Jaynes–Cummings–Hubbard model on the square bilayer at filling 1/2

Each site of the infinite square bilayer (one layer directly above the other) holds any number of photons a, and one two-level atom with lowering operator σ, so that n = a†a + σ†σ counts excitations. A site has 4 in-plane bonds and 1 interlayer bond.
H = −Σ_in-plane K_ij − ½ Σ_interlayer K_ij + Σ u_i, with K_ij = a_i†a_j + h.c. and u = −40(a†σ + σ†a).
Bound e, the lowest energy per site at mean density ⟨n⟩ = 1/2.

Bounds and percentage ranges are rounded outwards (lower ends down, upper ends up), and the tail's coefficients down. Gaps and other percentages come from the printed numbers.

Anderson's bound writes H as a sum of overlapping cluster Hamiltonians h, each at least its lowest level. A chemical potential handles the density: replacing u by v = u + 40n shifts e by 20. Each h conserves N = Σ n, so small N can be diagonalized (levels at or near the minimum are rounded down, to certified floors). For the tail of large N, h is bounded by a sum of one-site floors, since ±K_ij ≤ n_i + n_j, and a tangent to the lower polariton, −40√n, gives u ≥ −89/4 − (1600/89)n.
An in-plane bond has h = −K₁₂ + (2/9)(v₁ + v₂). On |σ, σ⟩, |a, σ⟩, |a, a⟩, |aσ, 0⟩, |a², 0⟩ (symmetrized) it is [160/9, −(80/9)√2, 0, 0, 0; −(80/9)√2, 160/9, −(80/9)√2, −1, 0; 0, −(80/9)√2, 160/9, 0, −2; 0, −1, 0, 160/9, −(80/9)√2; 0, 0, −2, −(80/9)√2, 160/9]. For N = 0…2 the lowest levels are 0, −0.5141, −0.27. For whole n the floor is 3.8938n − 89/18 ≥ 3.8n − 89/18 on each end, so h ≥ 3.8N − 89/9, which is at least 1.5111 from N = 3 on.
An interlayer bond has 1/2 times the h of an in-plane bond.
So e ≥ −20 + 2 × (−0.5141) + 1/2 × (−0.2571) ≥ −21.157.

Trial states bound e from above. The best Gutzwiller product of one-site states that was found has probabilities P(0), P(1), … ≈ 0.504, 0.492, 0.004, <0.001, … with |⟨a⟩| = 0.41 and |⟨σ⟩| = 0.37. From its unrounded amplitudes, on-site energy −19.895 and hopping −0.764 give e ≤ −20.659. Products of clusters of 2 sites, holding 1/4 of the in-plane bonds, give −20.668. Those of 4 sites, holding 1/2 of the in-plane bonds, give −20.678.

In the table, a cluster's bonds first have equal weights within a class, each with its share of its ends. Then each u, n and bond gets its own weight. The chemical potential is optimized for every entry. Sectors up to the listed N (lower for a row's smaller clusters) are certified one by one, on symmetric states, which hold the lowest level by Perron–Frobenius. A star is all the bonds at one site. An asterisk means that the tail's floor is reached, so a higher N could do better. Gaps from the reweighted bounds to −20.678 are relative to T = 0.781, the size of the hopping energy in the cluster product.
clusters | sites | N ≤ | states in the largest sector | e ≥ (equal) | e ≥ (reweighted) | gap | seconds
bonds | 2, 2 | 18 | 37 | −21.157 | −21.157 | 61% | 0.2
pairs of adjacent bonds of one class + interlayer bonds | 3, 2 | 5 | 56 | −20.921 | −20.919 | 31% | 0.3
4-rings | 4, 4 | 6 | 161 | −20.907 | −20.887 | 27% | 0.4
stars | 6 | 18 | 63555 | −21.781* | −20.794 | 15% | 25

For the stars, leaving the weights of n or of u unoptimized gives −20.890 or −20.823. With all weights free, also making equivalent sites agree on every P(n) up to n = 4 adds nothing visible. Thus −20.794 ≤ e ≤ −20.678, and the Gutzwiller bound is too high by 2.4% to 18% of T.

With the hopping scaled by s, using reweighted 4-rings:
s | e ≥ | Gutzwiller e ≤
1/4 | −20.205 | −20.146
1/2 | −20.422 | −20.304
3/4 | −20.649 | −20.474
5/4 | −21.136 | −20.857
3/2 | −21.394 | −21.069
2 | −21.938 | −21.537
As e is concave in s, the true hopping energy at s = 1 is at least (−21.938 + 20.678)/1 = −1.26 and at most (−20.678 + 20.205)/0.75 < −0.630.